The monomer–dimer gas on the cubic net of linked octahedra

The infinite cubic net of linked octahedra has sites A to F in each cell (r₁,r₂,r₃). The bonds are A–B, A–C, A–D, A–E, A–F(0,0,−1), B–C, B–D, B–E(0,−1,0), B–F, C–D(−1,0,0), C–E, C–F, D–E, D–F, E–F and their translates, where a bare letter means cell 0. Dimers cover bonds, no two sharing a site, with activity z = 1. Bound the pressure p = lim (ln Z)/N per site.

Bounds are rounded outwards (lower ones down, upper ones up). Gaps and percentages come from the printed numbers.

By Heilmann–Lieb the matching polynomial's roots are real, with squares x ≤ 4(5 − 1) = 16. So p is the mean of g(x) = ½ ln(1 + x), whose derivatives alternate in sign. By Godsil, ⟨xᵏ⟩ counts closed walks of length 2k on the tree of self-avoiding paths.

From any site, the paths of 1, 2, … steps number 5, 20, 72, 244, 804, and the closed walks of 2, 4, … steps 5, 5² + 5×4 = 45, 5³ + 2×5×20 + 5×4² + 72 = 477, then 5449 and 64925.
With eight rings of 3 bonds per cell, the mean first departs from that on the tree of all non-reversing paths at k = 3: 485 − 6×8/6 = 477.

For k = 0, 1, …, the moments mₖ = ⟨xᵏ⟩ begin 1, 5, 45, 477, 5449, 64925, 794893, 9921749. The means of (16 − x)xᵏ begin 11, 35, 243, 2183, 22259, 243907.

A Gauss, Radau or Lobatto rule replaces the spectrum by a few weighted nodes with the same moments up to order K, fixing none, one or both ends of x's range as nodes. The others are the roots of a polynomial that is orthogonal under the weight which vanishes at those ends. The rule integrates a Hermite interpolant of g, whose remainder has one sign, so rules with a node at 0 give lower bounds and the others upper bounds.
K = 1: Lobatto gives (11/16) g(0) + (5/16) g(16), so p ≥ 0.442.
   Gauss gives g(5), so p ≤ 0.896.
K = 2: Radau gives (4/9) g(0) + (5/9) g(9), so p ≥ 0.639.
   Radau gives (121/141) g(35/11) + (20/141) g(16) ≈ 0.614 + 0.201, so p ≤ 0.815.
K = 3: Lobatto gives (181/486) g(0) + 0.5566 g(243/35) + (45/634) g(16) ≈ 0 + 0.5767 + 0.1005, so p ≥ 0.677.
   Gauss, from the roots of 5x² − 63x + 90, gives 0.6396 g((63 − 3√241)/10) + 0.3604 g((63 + 3√241)/10) ≈ 0.311 + 0.447, so p ≤ 0.758.
K = 4: Radau, from the roots of 90x² − 1445x + 4419, gives 0.2815 g(0) + 0.4573 g(4.110) + 0.2612 g(11.95) ≈ 0 + 0.373 + 0.334, so p ≥ 0.707.
   Radau, from the roots of 362x² − 3877x + 4339, gives 0.57200 g(1.2697) + 0.39244 g(9.4403) + 0.03556 g(16) ≈ 0.2344 + 0.4603 + 0.0504, so p ≤ 0.746.
K = 5: Lobatto, from the roots of 4339x² − 62149x + 160862, gives 0.2520 g(0) + 0.43302 g(3.391) + 0.29754 g(10.93) + 0.017427 g(16) ≈ 0 + 0.3203 + 0.3688 + 0.0247, so p ≥ 0.713.
   Gauss, from the roots of 311x³ − 6067x² + 28799x − 19327, gives 0.4596 g(0.8006) + 0.3375 g(6.212) + 0.2029 g(12.50) ≈ 0.1351 + 0.3334 + 0.2640, so p ≤ 0.733.
K = 6: Radau, from the roots of 19327x³ − 450719x² + 2972793x − 4819109, gives 0.21135 g(0) + 0.37416 g(2.4117) + 0.25572 g(8.0240) + 0.15877 g(12.885) ≈ 0 + 0.2296 + 0.2813 + 0.2088, so p ≥ 0.7197.
   Radau, from the roots of 162161x³ − 2867057x² + 11842039x − 6524907, gives 0.4170 g(0.6493) + 0.33364 g(5.2681) + 0.24039 g(11.763) + 0.008998 g(16) ≈ 0.10432 + 0.30619 + 0.30608 + 0.01275, so p ≤ 0.7294.

Gaps are relative to the last row's midpoint, p ≈ 0.724, and some odd K are skipped.
K | p ≥ | p ≤ | gap/p
6 | 0.7197 | 0.7294 | 1.3%
7 | 0.7213 | 0.7264 | 0.70%
8 | 0.7230 | 0.7257 | 0.37%
10 | 0.72395 | 0.72472 | 0.11%
12 | 0.72420 | 0.72443 | 0.032%
These rules and 12 exact moments took 0.6 s. The Mayer series begins 5/2 − 45/4 + 159/2 − 5449/8 ≈ −610.4, with growing terms. Over a range of z, K = 8 gives:
z | p ≥ | p ≤
1/4 | 0.343432 | 0.343462
1/2 | 0.51424 | 0.51464
1 | 0.7230 | 0.7257
2 | 0.962 | 0.973
4 | 1.222 | 1.252
10 | 1.586 | 1.658

The covered share of the sites is ρ = ⟨zx/(1 + zx)⟩. Its derivatives in x alternate too, and the rules without the top node are Padé approximants. These are the first few.
ρ ≤ 5z/(1 + 5z) ≤ 0.8334
ρ ≥ 5z/(1 + 9z) = 0.5000
ρ ≤ (25z + 90z²)/(5 + 63z + 90z²) ≤ 0.7279
ρ ≥ (450z + 3175z²)/(90 + 1445z + 4419z²) ≥ 0.6088
ρ ≤ (1555z + 16340z² + 19327z³)/(311 + 6067z + 28799z² + 19327z³) ≤ 0.6830
K = 12 gives 0.6559 ≤ ρ ≤ 0.6575. The Bethe approximation, which ignores rings, gives p ≈ 0.7278, and that lies 0.47% of p above the upper bound. As z → ∞, the upper rule for ½⟨ln x⟩ puts the entropy of close-packed dimers at most 0.4303 per site, where the Brègman–Kahn–Lovász bound ln(5!)/10 is 0.4788.